The best order of 8 unequal inverse-square repellers in a linear harmonic trap

8 classical particles move on the x axis: 6 of kind A (charge q = 1, trap energy x²) and 2 of kind B (charge q = 1, trap energy 1.5x²). A pair at distance r adds qq′/r². Find the order in the ground state, and enclose its energy E₀.

Bounds, including the cost of other orders, are rounded outwards (lower ones down, upper ones up), and the closest rival's energy down and its slack up. Percentages come from the printed bounds.

Clusters first. Write each trap energy as kx²/2. The k total 18, so Lagrange's identity bounds the trap energy below by Σ_pairs kk′r²/36, and each pair can be minimized alone.
pair | number | energy | best r | minimum
AA | 15 | (1/9)r² + 1/r² | 1.732 | 0.6667
AB | 12 | (1/6)r² + 1/r² | 1.565 | 0.8165
BB | 1 | (1/4)r² + 1/r² | 1.414 | 1.0000
So E₀ ≥ 20.79. The sum of a triple's three such pair energies has the minimum (certified as below) AAA 2.449 (×20), ABA 2.646 (×30), ABB 3.119 (×6). Each pair lies in 6 triples, and dividing the total by 6 gives E₀ ≥ 24.51. The 70 clusters of 4, divided by 15, give 28.27. The 56 clusters of 5, divided by 20, give 31.52.

In a fixed order each pair energy is convex in x′ − x, so it lies above its tangent at trial positions, a constant force 2qq′/r³. The particles then decouple. With G the net force on one from the others, minimizing kx²/2 − Gx gives E ≥ E_trial − Σ (kx − G)²/(2k) for that whole order. Take AAABBAAA at −2.46, −1.66, −0.97, −0.32, 0.32, 0.97, 1.66, 2.46. For each later particle, a row gives the distance, the pair energy and the force on that particle.
A₁ | 0.8, 1.5625, 3.906 | 1.49, 0.4504, 0.605 | 2.14, 0.2184, 0.204 | 2.78, 0.1294, 0.093 | 3.43, 0.085, 0.05 | 4.12, 0.0589, 0.029 | 4.92, 0.0413, 0.017
A₂ | 0.69, 2.1004, 6.088 | 1.34, 0.5569, 0.831 | 1.98, 0.2551, 0.258 | 2.63, 0.1446, 0.11 | 3.32, 0.0907, 0.055 | 4.12, 0.0589, 0.029
A₃ | 0.65, 2.3669, 7.283 | 1.29, 0.6009, 0.932 | 1.94, 0.2657, 0.274 | 2.63, 0.1446, 0.11 | 3.43, 0.085, 0.05
B₄ | 0.64, 2.4414, 7.629 | 1.29, 0.6009, 0.932 | 1.98, 0.2551, 0.258 | 2.78, 0.1294, 0.093
B₅ | 0.65, 2.3669, 7.283 | 1.34, 0.5569, 0.831 | 2.14, 0.2184, 0.204
A₆ | 0.69, 2.1004, 6.088 | 1.49, 0.4504, 0.605
A₇ | 0.8, 1.5625, 3.906
particle | G | kx | slack
A₁ | −4.904 | −4.92 | 6.40×10⁻⁵
A₂ | −3.465 | −3.32 | 0.00526
A₃ | −1.956 | −1.94 | 6.40×10⁻⁵
B₄ | −0.594 | −0.96 | 0.0223
B₅ | 0.594 | 0.96 | 0.0223
A₆ | 1.956 | 1.94 | 6.40×10⁻⁵
A₇ | 3.465 | 3.32 | 0.00526
A₈ | 4.904 | 4.92 | 6.40×10⁻⁵
The rows' pair energies sum to 2.5459 + 3.2066 + 3.4631 + 3.4268 + 3.1422 + 2.5508 + 1.5625, and the trap adds 19.8034. The minimum for AAABBAAA is therefore in [39.645, 39.702].

trial for AAABBAAA | lower | upper | gap/E₀
equal spacing 0.7 from −2.45, matched to the equilibrium | 33.2 | 40.1 | 17%
equilibrium rounded to 0.1 | 36.1 | 39.9 | 9.6%
equilibrium rounded to 0.01 | 39.645 | 39.702 | 0.14%
equilibrium rounded to 0.001 | 39.69899 | 39.69959 | 0.0015%
Measured from the final upper bound, the cluster bounds leave 48%, 38%, 29% and 21%.

The closest rival, AAAABBAA, taken at −2.52, −1.72, −1.04, −0.39, 0.24, 0.88, 1.59, 2.39, has the unbalanced forces 0.118, −0.328, 0.379, −0.206, −0.051, 0.244, −0.234, 0.097, so it can't go below its energy less its slack, 40.068 − 0.104 = 39.964. Certifying all 16 orders (up to reflection) at their equilibria, in interval arithmetic, took 0.05 s.
rank | order | spacings | E, at least
1 | AAABBAAA | 0.80, 0.69, 0.65, 0.63, 0.65, 0.69, 0.80 | 39.69957
2 | AAAABBAA | 0.79, 0.69, 0.65, 0.63, 0.64, 0.70, 0.81 | 40.066
3 | AAABABAA | 0.80, 0.69, 0.65, 0.63, 0.64, 0.70, 0.80 | 40.100
4 | AABAABAA | 0.80, 0.70, 0.63, 0.63, 0.63, 0.70, 0.80 | 40.518
5 | AAAABABA | 0.79, 0.69, 0.64, 0.63, 0.64, 0.66, 0.82 | 40.89
6 | AAABAABA | 0.79, 0.69, 0.65, 0.63, 0.63, 0.66, 0.82 | 40.94
7 | AAAAABBA | 0.79, 0.68, 0.64, 0.62, 0.63, 0.67, 0.82 | 41.21
8 | AABAAABA | 0.80, 0.70, 0.63, 0.62, 0.63, 0.66, 0.81 | 41.37
9 | ABAAAABA | 0.81, 0.66, 0.63, 0.62, 0.63, 0.66, 0.81 | 42.25
10 | AAAABAAB | 0.79, 0.68, 0.64, 0.63, 0.63, 0.66, 0.72 | 42.32
11 | AAABAAAB | 0.79, 0.69, 0.65, 0.62, 0.63, 0.66, 0.72 | 42.39
12 | AAAAABAB | 0.79, 0.68, 0.64, 0.62, 0.62, 0.67, 0.72 | 42.62
13 | AABAAAAB | 0.80, 0.69, 0.63, 0.62, 0.63, 0.66, 0.71 | 42.84
14 | AAAAAABB | 0.78, 0.68, 0.63, 0.62, 0.62, 0.64, 0.73 | 43.32
15 | ABAAAAAB | 0.81, 0.65, 0.63, 0.62, 0.62, 0.65, 0.71 | 43.72
16 | BAAAAAAB | 0.71, 0.65, 0.62, 0.61, 0.62, 0.65, 0.71 | 45.21
The first equilibrium's energy is at most 39.69958. So 39.69957 ≤ E₀ ≤ 39.69958, and the ground state is AAABBAAA. Any inequivalent order costs at least 0.36 more, about 0.91% of E₀.